Frustrating spins 3/2 on a 7-site fragment of the face-centred cubic lattice

All 7 sites have spin s = 3/2. H = Σ J Sᵢ·Sⱼ over 8 bonds:
J = 1 on 1–3, 2–4, 2–6, 2–7, 3–5, 5–6
J = x on 4–6, 6–7
As x rises from 0, bound the first point x* at which the ground state's total spin changes.

Bounds are rounded outwards (lower ones down, upper ones up), and the intercepts and slopes of the states' lines are rounded up.

Write H = A + xB. For x ≤ 0, Lieb–Mattis applies to the sublattices {1,2,5} and {3,4,6,7}, of spins 3×3/2 = 9/2 and 4×3/2 = 6, so S = 3/2. Let E be the lowest energy with S = 3/2, and F that of the other 10 sectors. Certified diagonalization (0.2 s) gives, at x = 0:
S | multiplets | energy ≥ | slope ⟨B⟩ ≤
1/2 | 210 | −15.481 | 2.777
3/2 | 364 | −16.945 | 4.098
5/2 | 426 | −16.502 | 3.876
7/2 | 400 | −15.568 | 3.855
9/2 | 315 | −13.775 | 4.068
The 6 sectors left out have energy ≥ −10.987.

Split B into solvable pieces, with S(…) summing spins:
  S₆·S(4,7) ≥ −(3/2)×(3 + 1) = −6
So B ≥ −6. By Weyl, F ≥ −16.502 − 6x while E's state at x = 0 gives E ≤ −16.944 + 4.098x, so x* ≥ 0.442/10.098 ≥ 0.0437.

E and F are concave, so they lie above their chords and below their states' lines ⟨A⟩ + x⟨B⟩. The spin holds while one of E's lines is under F's chords, and has changed once one of F's lines is under E's chords.
x = 2: E ≥ −23.166 with line −11.78 − 5.692x, and F ≥ −22.159 (S = 5/2) with line −10.722 − 5.718x.
  −16.944 + 4.098x minus F's chord is −0.442 at 0 and 13.411 at 2, so x* ≥ 2×0.442/13.853 ≥ 0.063.
x = 1: E ≥ −17.719 with line −12.722 − 4.995x, and F ≥ −16.854 (S = 1/2) with line −12.459 − 4.394x.
  −16.944 + 4.098x minus F's chord is −0.442 at 0 and 4.008 at 1, so x* ≥ 1×0.442/4.45 ≥ 0.099.
x = 0.5: E ≥ −15.67 with line −14.663 − 2.011x, and F ≥ −15.301 (S = 5/2) with line −15.078 − 0.443x.
  −16.944 + 4.098x minus F's chord is −0.442 at 0 and 0.406 at 0.5, so x* ≥ 0.5×0.442/0.848 ≥ 0.26.
x = 0.2: E ≥ −16.16 with line −16.892 + 3.67x, and F ≥ −15.784 (S = 5/2) with line −16.418 + 3.175x.
  −16.892 + 3.67x minus F's chord is −0.374 at 0.2 and 0.244 at 0.5, so x* ≥ 0.2 + 0.3×0.374/0.618 ≥ 0.38.
x = 0.4: E ≥ −15.6054 with line −15.9818 + 0.9413x, and F ≥ −15.3293 (S = 5/2) with line −15.7457 + 1.0412x.
  [0.2, 0.4] is safe: at worst, where two of E's lines meet at 0.9102/2.7287, −15.667 < −15.481.
  [0.4, 0.5] is safe: at worst, where two of E's lines meet at 1.3188/2.9523, −15.561 < −15.317.
  [0.5, 1] is safe: at worst, where two of E's lines meet at 1.941/2.984, −15.971 < −15.769.
  [1, 2] is safe: at worst, where two of E's lines meet at 0.942/0.697, −19.472 < −18.719.

So S = 3/2 for every x up to 2, and x* is larger, if it exists. Classical spins start to cant near 0.333. Further diagonalization finds a ground state with S = 3/2 at x = 3, 5 and 10.